Quantum energy of scalar vibrations on the trellis lattice with two types of bond at T = 1/2

The infinite trellis lattice has sites A and B in each cell (r₁,r₂). With a bare letter meaning cell 0, the bonds of type 1 are the translates of A–A(1,0), A–B, A–B(−1,0) and B–B(1,0); those of type 2 are the translates of A–B(0,−1). Each site has one displacement u, with mass 1 and a pinning energy (1/2)u². Bonds have energy ½κ(u − u′)², with κ = 1 on type 1 and 2 on type 2. With ħ and Boltzmann's constant 1, bound W, the excess of the quantum over the classical mean energy per mode.

Bounds are rounded outwards (lower ones down, upper ones up), and the gaps between them come from the printed numbers.

W is the mean of g = T(y coth y − 1), y = √x, over the eigenvalues x = ω² of D, the matrix of force constants. As a sum of 2Tx/(x + ν²) over Matsubara frequencies ν, g(x) has derivatives of alternating sign. The largest absolute row sum of D is 13, so x ≤ 13, and pinning gives x ≥ 1.

Summing the squares in a row of Dᵏ gives the diagonal of D²ᵏ.
D²: 7² + 2² + 4×1² = 57; D⁴: 57² + 28² + 2×13² + 2×12² + 2×4² + 6×2² + 2×1² = 4717; D⁶: 505² + 322² + 2×147² + 2×122² + 2×80² + 2×38² + 4×36² + 2×18² + 6×6² + 3×4² + 2×3² + 2×2² + 2×1² = 453507.

For k = 0, 1, …, the moments mₖ = ⟨xᵏ⟩ begin 1, 7, 57, 505, 4717, 45667, 453507, 4588269. The means of (13 − x)xᵏ begin 6, 34, 236, 1848, 15654, 140164. Those of (x − 1)xᵏ begin 6, 50, 448, 4212, 40950, 407840, and with both factors 28, 202, 1612, 13806.

A Gauss, Radau or Lobatto rule replaces the spectrum by a few weighted nodes with the same moments up to order K, fixing none, one or both ends of x's range as nodes. The others are the roots of a polynomial that is orthogonal under the weight which vanishes at those ends. The rule integrates a Hermite interpolant of g, whose remainder has one sign, so rules with a node at 1 give lower bounds and the others upper bounds.
K = 1: Lobatto gives (1/2) g(1) + (1/2) g(13) ≈ 0.07826 + 0.65272, so W ≥ 0.730.
   Gauss gives g(7), so W ≤ 0.837.
K = 2: Radau gives (2/11) g(1) + (9/11) g(25/3) ≈ 0.028 + 0.779, so W ≥ 0.807.
   Radau gives (9/11) g(17/3) + (2/11) g(13) ≈ 0.582 + 0.237, so W ≤ 0.819.
K = 3: Lobatto gives (65/522) g(1) + 0.77877 g(101/14) + (47/486) g(13) ≈ 0.0195 + 0.6662 + 0.1262, so W ≥ 0.8119.
   Gauss, from the roots of 4x² − 53x + 143, gives 0.4343 g((53 − √521)/8) + 0.56572 g((53 + √521)/8) ≈ 0.2223 + 0.5917, so W ≤ 0.8140.
K = 4: Radau, from the roots of 47x² − 718x + 2474, gives (127/1803) g(1) + 0.500515 g(5.2497) + 0.429047 g(10.027) ≈ 0.01102 + 0.33499 + 0.46719, so W ≥ 0.81320.
   Radau, from the roots of 65x² − 766x + 1784, gives 0.331580 g(3.19543) + 0.623240 g(8.58918) + (127/2811) g(13) ≈ 0.147654 + 0.606869 + 0.058979, so W ≤ 0.81351.
K = 5: Lobatto, from the roots of 1083x² − 15236x + 47567, gives 0.0572764 g(1) + 0.422534 g(4.67663) + 0.4976796 g(9.391696) + 0.0225102 g(13) ≈ 0.0089648 + 0.2578619 + 0.5170812 + 0.0293857, so W ≥ 0.813293.
   Gauss, from the roots of 127x³ − 2441x² + 13579x − 20051, gives 0.187064 g(2.34350) + 0.4826097 g(6.479404) + 0.33032663 g(10.397565) ≈ 0.0637139 + 0.3805334 + 0.3690978, so W ≤ 0.813346.
K = 6: Radau, from the roots of 4393x³ − 93434x² + 607171x − 1167239, gives 0.037459 g(1) + 0.2469832 g(3.485745) + 0.4352425 g(7.208210) + 0.280315 g(10.5749) ≈ 0.0058630 + 0.1183579 + 0.3721167 + 0.3169890, so W ≥ 0.813326.
   Radau, from the roots of 11483x³ − 208264x² + 1081121x − 1471399, gives 0.1570742 g(2.137208) + 0.4480053 g(5.989605) + 0.3856212 g(10.00991) + 0.009299314 g(13) ≈ 0.049316 + 0.332484 + 0.419395 + 0.012140, so W ≤ 0.813335.

Gaps are relative to the last row's midpoint, W ≈ 0.813.
K | W ≥ | W ≤ | gap/W
6 | 0.8133266 | 0.8133343 | 0.00095%
7 | 0.8133288 | 0.8133303 | 0.00018%
8 | 0.81332968 | 0.81332990 | 2.7×10⁻⁵%
These rules and 20 exact moments took 0.04 s. The Wigner–Kirkwood series begins 7/6 − 19/30 + 101/189 − 4717/9450 ≈ 0.5686. Over a range of T, K = 8 gives:
T | W ≥ | W ≤
2 | 0.282263 | 0.282264
1 | 0.517729 | 0.517730
1/2 | 0.813329 | 0.813330
1/4 | 1.040423 | 1.040448
1/8 | 1.164552 | 1.164638

The derivatives of √x and ln x alternate too, so the K = 8 rules put the zero-point energy per mode at 1.289543 ≤ ⟨ω⟩/2 ≤ 1.289634. Applied to T ln(2 sinh y), which includes the classical T ln(ω/T), they give the whole free energy per mode, 1.28284 ≤ f ≤ 1.28308.